Cutting planes from counting electrons and coupling spins: 7 electrons in 6 orbitals of the radical cation of fulminic acid with its C–N bond stretched to 2.45 Å

CHNO⁺, the radical cation of fulminic acid (SMILES C#[N+][O-]), with its C–N bond stretched from 1.18 to 2.45 Å. It lies along z. Bond lengths in Å: N–O 1.14. We keep 7 electrons in 6 localized ROHF/cc-pVDZ orbitals of the doublet, and freeze the other 14. Filled in the mean field: 1 = sp(N), 2 = πy(N–O), 3 = πx(N–O). Half filled: 4 = πy*(N–O). Empty: 5 = πx*(N–O), 6 = sp(C).

H = Σ h_pq E_pq + ½ Σ (pq|rs)(E_pq E_rs − δ_qr E_ps), where E_pq = a_p†a_q + b_p†b_q, and a and b annihilate up and down electrons. Our bounds are for this finite model, defined by these rounded integrals, with h_pq = h_qp, (pq|rs) = (qp|rs) = (rs|pq) and all others zero. All energies are in millihartree.
h11 = −3928, h22 = −3959, h33 = −3947, h44 = −3590, h55 = −3690, h66 = −2013, h16 = 422, h24 = −89, h35 = −86
(11|11) = 724, (11|22) = 419, (11|33) = 432, (11|44) = 542, (11|55) = 543, (11|66) = 352, (22|22) = 639, (22|33) = 575, (22|44) = 553, (22|55) = 547, (22|66) = 210, (33|33) = 614, (33|44) = 515, (33|55) = 585, (33|66) = 214, (44|44) = 577, (44|55) = 551, (44|66) = 257, (55|55) = 625, (55|66) = 249, (66|66) = 668
(12|12) = 27, (13|13) = 30, (14|14) = 79, (15|15) = 73, (16|16) = 51, (23|23) = 25, (24|24) = 166, (25|25) = 17, (26|26) = 2, (34|34) = 15, (35|35) = 183, (36|36) = 2, (45|45) = 24, (46|46) = 6, (56|56) = 5
(11|16) = −111, (11|24) = 144, (11|35) = 152, (22|16) = −61, (22|24) = −84, (22|35) = −72, (33|16) = −63, (33|24) = −55, (33|35) = −64, (44|16) = −85, (44|24) = 35, (44|35) = 31, (55|16) = −88, (55|24) = 12, (55|35) = 22, (66|16) = 67, (66|24) = 47, (66|35) = 48
(12|14) = 45, (12|26) = −6, (12|46) = −10, (13|15) = 46, (13|36) = −6, (13|56) = −11, (14|26) = −10, (14|46) = −18, (15|36) = −10, (15|56) = −18, (16|24) = −29, (16|35) = −32, (23|25) = −7, (23|34) = −4, (23|45) = 20, (24|35) = 142, (25|34) = 16, (25|45) = 3, (26|46) = 3, (34|45) = 5, (36|56) = 3

How far can a lower bound on the energy E of the lowest doublet be raised by linear inequalities that can be derived by hand, with no new matrix conditions? The variational 2-RDM (two-electron reduced density matrix) lower bound, or bootstrap, is a semidefinite program. Its unknowns are the one- and two-body moments (expectation values), and it minimizes ⟨H⟩ under conditions that the true state meets. The moments that it finds, the minimizer, need not be those of any state. They can be taken real, and averaged over spin rotations and the changes of orbitals' signs that leave H unchanged. For an open shell, averaging over rotations makes the program smaller but the bound weaker. We start with the sum rules ⟨N⟩ = 7, ⟨E_pq N⟩ = 7⟨E_pq⟩ and ⟨S²⟩ = ¾, and with ⟨O†O⟩ ≥ 0 for every O that removes two electrons (the P condition), adds two (Q) or moves one (G). At each step we try several further conditions, and keep the cheapest that gains at least two thirds as much as the best.

For orbital 1, say, n1 = E11, m1 = 2 − n1, q1 = n1 − 1, S1 is its spin, and z1, s1 and d1 project on zero, single and double occupation. A configuration lists the number of electrons in each orbital. The upper bound comes from a trial state, here the lowest doublet eigenvector, at −16854.547. Its main configurations, with their weights rounded down, are 222100 93.0%, 220120 2.8%, 211210 2.4%, 122101 0.39%, 121111 0.29%, 221110 0.23%. Numbers are computed in floating point unless they are called proved. Proved bounds are rounded outwards. Unproved energies and gains can be off by 1 in their last digit, as we round them so that they add up. Working uses the printed numbers, an expectation value given without working uses the unrounded moments, and a 0 may be a small number rounded.

Step 1. P, Q and G give −16872.511, which leaves a gap of 17.964. We show a few of the moments, rounded, in units of 10⁻³. We mostly pick ones that differ a lot from the trial state's, or that a test below depends on.
moment | meaning | trial state | minimizer
q4 | excess electrons in πy*(N–O) | 27 | −240
s4 | πy*(N–O) singly occupied | 973 | 747
z3 | πx(N–O) empty | 30 | 31
m2q4 | holes in πy(N–O) times excess electrons in πy*(N–O) | 27 | 54
S3·S4 | spin correlation of πx(N–O) and πy*(N–O) | −2 | 17
E42² | a pair from πy(N–O) to πy*(N–O) | 0 | −135
E42E53 | electrons from πy(N–O) to πy*(N–O) and from πx(N–O) to πx*(N–O) | −207 | −244
Against the trial state, the minimizer changes the terms of H that move no electrons by +27.49. Among the others, it saves most on moving a pair from πy(N–O) to πy*(N–O) (−22.33), then two electrons from πy(N–O) and πx(N–O) to πy*(N–O) and πx*(N–O) (−11.30), then an electron from sp(N) to sp(C) (−9.41).

To find the numbered tests, we scan thousands of simple inequalities at the minimizer, and pick a few that it breaks, favouring short ones with a large estimated gain. For contrast, we sometimes add one that it meets.

(1) The spin of πy*(N–O) can couple to πx(N–O) only while that holds one electron, and S3·S4 is −¾ in a singlet and ¼ in a triplet. So S3·S4 ≤ ¼ s3.
⟨¼ s3 − S3·S4⟩ = ¼(29) − 17 = −9.75, which is impossible. The trial state gives 9.4. Mixing in 9.75/19.15 ≈ 51% of the trial state would repair it, so alone it can close at most that much of the gap.

(2) An odd number of electrons in πy(N–O) leaves a net spin. With Y = m2 − 2 q4 − 1 and T = 2 S1 − S2, Y + 2Tz is odd, so its square is at least 1, and averaging over rotations gives 3Y² + 4T² ≥ 3.
⟨Y²⟩ = ⟨5 − m2 + 4 q4 + 2 z2 − 4 s4 − 4 m2q4⟩ = 5000 − 59 + 4(−240) + 2(19) − 4(747) − 4(54) = 815
⟨T²⟩ = ⟨3 s1 + ¾ s2 − 4 S1·S2⟩ = 3(6) + ¾(21) − 4(0) ≈ 34
⟨3Y² + 4T² − 3⟩ = 3(815) + 4(34) − 3000 = −419, which is impossible. The trial state gives 426. So alone it can close at most 419/845 ≈ 50% of the gap.

(3) X = m2 − q4, or 3 less the electrons in πy(N–O) and πy*(N–O), takes integer values, so X² ≥ X.
⟨X⟩ = ⟨m2 − q4⟩ = 59 − (−240) = 299
⟨X²⟩ = ⟨1 + m2 + 2 z2 − s4 − 2 m2q4⟩ = 1000 + 59 + 2(19) − 747 − 2(54) = 242
⟨½X(X − 1)⟩ = ½(242) − ½(299) = −28.5, which is impossible. The trial state gives 0.4.

A triangle inequality says that the probabilities of an occupation pattern on three spin orbitals and of its opposite have a nonnegative sum.
A condition's cost is its number of Lagrange multipliers: one for an equation or inequality, and r(r + 1)/2 for each spin block with r rows, which makes 2034 for P, Q and G. Its gain is the rise in the bound when we add it and solve again.
condition | cost | gain
(1) alone | 1 | 0.341
(2) alone | 1 | 0.417
(3) alone | 1 | 0.698
(3) for every choice of orbitals | 15 | 1.798
(1) for every choice of orbitals | 30 | 0.634
(2) for every choice of orbitals | 120 | 0.572
all triangle inequalities | 440 | 3.390
We keep all triangle inequalities, and the gap falls to 14.574.

Step 2. The unit is now 10⁻⁴.
moment | meaning | trial state | minimizer
m3 | holes in πx(N–O) | 899 | 866
q4 | excess electrons in πy*(N–O) | 269 | −1623
s4 | πy*(N–O) singly occupied | 9730 | 7951
m3n6 | holes in πx(N–O) times electrons in sp(C) | 43 | 579
E42² | a pair from πy(N–O) to πy*(N–O) | 0 | −1020

(4) An odd number of electrons in sp(N), πx(N–O), πx*(N–O) and sp(C) leaves a net spin. With Y = m1 + m3 − n5 − n6 + 1 and T = S1 + S3 + S5 + S6, Y + 2Tz is odd, so 3Y² + 4T² ≥ 3.
⟨Y²⟩ = ⟨1 + 3 m1 + 3 m3 − n5 − n6 + 2 z1 + 2 z3 + 2 d5 + 2 d6 + 2 m1m3 − 2 m1n5 − 2 m1n6 − 2 m3n5 − 2 m3n6 + 2 n5n6⟩ = 10000 + 3(327) + 3(866) − 2732 − 566 + 2(134) + 2(296) + 2(324) + 2(59) + 2(158) − 2(428) − 2(446) − 2(1513) − 2(579) + 2(754) = 7799
⟨T²⟩ = ⟨¾ s1 + ¾ s3 + ¾ s5 + ¾ s6 + 2 S1·S3 + 2 S1·S5 + 2 S1·S6 + 2 S3·S5 + 2 S3·S6 + 2 S5·S6⟩ = ¾(58) + ¾(275) + ¾(2085) + ¾(447) + 2(−25) + 2(10) + 2(−44) + 2(−164) + 2(−32) + 2(−99) ≈ 1441
⟨3Y² + 4T² − 3⟩ = 3(7799) + 4(1441) − 30000 = −839, which is impossible. The trial state gives 392. So alone it can close at most 839/1231 ≈ 68% of the gap.

(5) X = n5 − m3, the electrons in πx(N–O) and πx*(N–O) less 2, takes integer values, so X² ≥ X.
⟨X⟩ = ⟨n5 − m3⟩ = 2732 − 866 = 1866
⟨X²⟩ = ⟨m3 + n5 + 2 z3 + 2 d5 − 2 m3n5⟩ = 866 + 2732 + 2(296) + 2(324) − 2(1513) = 1812
⟨½X(X − 1)⟩ = ½(1812) − ½(1866) = −27, which is impossible. The trial state gives 28.7. So alone it can close at most 27/55.7 ≈ 48% of the gap.

(6) Let T = S1 + S2 + S3, the spin of sp(N), πy(N–O) and πx(N–O), and X = s3 − s1 − s2. If just 3 is singly occupied, X = 1 and a spin is left over, so T² ≥ ¾. Otherwise X ≤ 0. So T² ≥ ¾X.
⟨T² − ¾X⟩ = ⟨(3/2) s1 + (3/2) s2 + 2 S1·S2 + 2 S1·S3 + 2 S2·S3⟩ = (3/2)(58) + (3/2)(182) + 2(3) + 2(−25) + 2(−110) = 96, so it holds. The trial state gives 384.

condition | cost | gain
(4) alone | 1 | 0.150
(5) alone | 1 | 0.030
(3) alone | 1 | 0.029
(5) for every choice of orbitals | 15 | 0.087
(3) for every choice of orbitals | 15 | 0.087
(6) for every choice of orbitals | 60 | 0.000
The last addition has cut the gain of (3) from 0.698 to 0.029. We keep (4) alone, and the gap falls to 14.424.

Step 3. The unit is now 10⁻³.
moment | meaning | trial state | minimizer
q4 | excess electrons in πy*(N–O) | 27 | −187
s4 | πy*(N–O) singly occupied | 973 | 757
z2 | πy(N–O) empty | 0 | 17
m2n6 | holes in πy(N–O) times electrons in sp(C) | 1 | 38
E42² | a pair from πy(N–O) to πy*(N–O) | 0 | −116

(7) The spin of πx*(N–O) can couple to πy(N–O) only while that holds one electron. So S2·S5 ≤ ¼ s2.
⟨¼ s2 − S2·S5⟩ = ¼(18) − 7 = −2.5, which is impossible. The trial state gives 3. So alone it can close at most 2.5/5.5 ≈ 45% of the gap.

(8) An odd number of electrons in sp(N), πy(N–O), πy*(N–O) and sp(C) leaves a net spin. With Y = m1 + m2 − q4 − n6 and T = S1 + S2 + S4 + S6, Y + 2Tz is odd, so 3Y² + 4T² ≥ 3.
⟨Y²⟩ = ⟨1 + m1 + m2 + n6 + 2 z1 + 2 z2 − s4 + 2 d6 + 2 m1m2 − 2 m1q4 − 2 m1n6 − 2 m2q4 − 2 m2n6 + 2 q4n6⟩ = 1000 + 32 + 51 + 57 + 2(13) + 2(17) − 757 + 2(5) + 2(11) − 2(11) − 2(43) − 2(43) − 2(38) + 2(1) = 207
⟨T²⟩ = ⟨¾ s1 + ¾ s2 + ¾ s4 + ¾ s6 + 2 S1·S2 + 2 S1·S4 + 2 S1·S6 + 2 S2·S4 + 2 S2·S6 + 2 S4·S6⟩ = ¾(5) + ¾(18) + ¾(757) + ¾(46) + 2(0) + 2(2) + 2(−4) + 2(−6) + 2(−4) + 2(−10) = 575.5
⟨3Y² + 4T² − 3⟩ = 3(207) + 4(575.5) − 3000 = −77, which is impossible. The trial state gives 44. So alone it can close at most 77/121 ≈ 64% of the gap.

condition | cost | gain
(7) alone | 1 | 0.036
(8) alone | 1 | 0.198
(5) for every choice of orbitals | 15 | 0.050
(3) for every choice of orbitals | 15 | 0.050
(7) for every choice of orbitals | 30 | 0.085
We keep (8) alone, and the gap falls to 14.226.

In one more step we solve with 5 conditions, but the one that we would keep narrows the gap by under 1%. We stop without it.

Erdahl's T1 condition is ⟨O†O + OO†⟩ ≥ 0 for any sum O of products of three annihilators. The three-body terms cancel. T2 is like T1, but for products of a creator followed by two annihilators. T2′ extends T2 by letting each of its two squares add its own single annihilators, on any of the same orbitals, to O.
These three additions cost 442, and close 21% of the gap. Leaving out each addition in turn would lose 2.110, 0.338 and 0.198. For comparison, P, Q and G would leave 11.367 with all of T1 at a cost of 2695, or 1.487 with all of T2′ at a cost of 30201. On top of all of T2′, our inequalities would still gain 0.015, so it doesn't imply them all.

For the member of the multiplet with Sz = S, which S₊ annihilates, instead of the average over rotations, P, Q and G alone would cost 5772 and leave an energy gap of 8.954.

For the conditions that we kept, the Lagrange multipliers write H as a constant plus terms with nonnegative expectation values (a sum-of-squares certificate, too long to print). Rounding them and the trial state, checking in exact arithmetic and rounding the result outwards proves −16868.773 ≤ E ≤ −16854.546.
Evaluating the certificate in the trial state shows where the remaining gap is, rounded so as to add up: 0.296 in P, 4.507 in Q, 7.982 in G, 1.008 in all triangle inequalities, 0.194 in (4) and 0.239 in (8).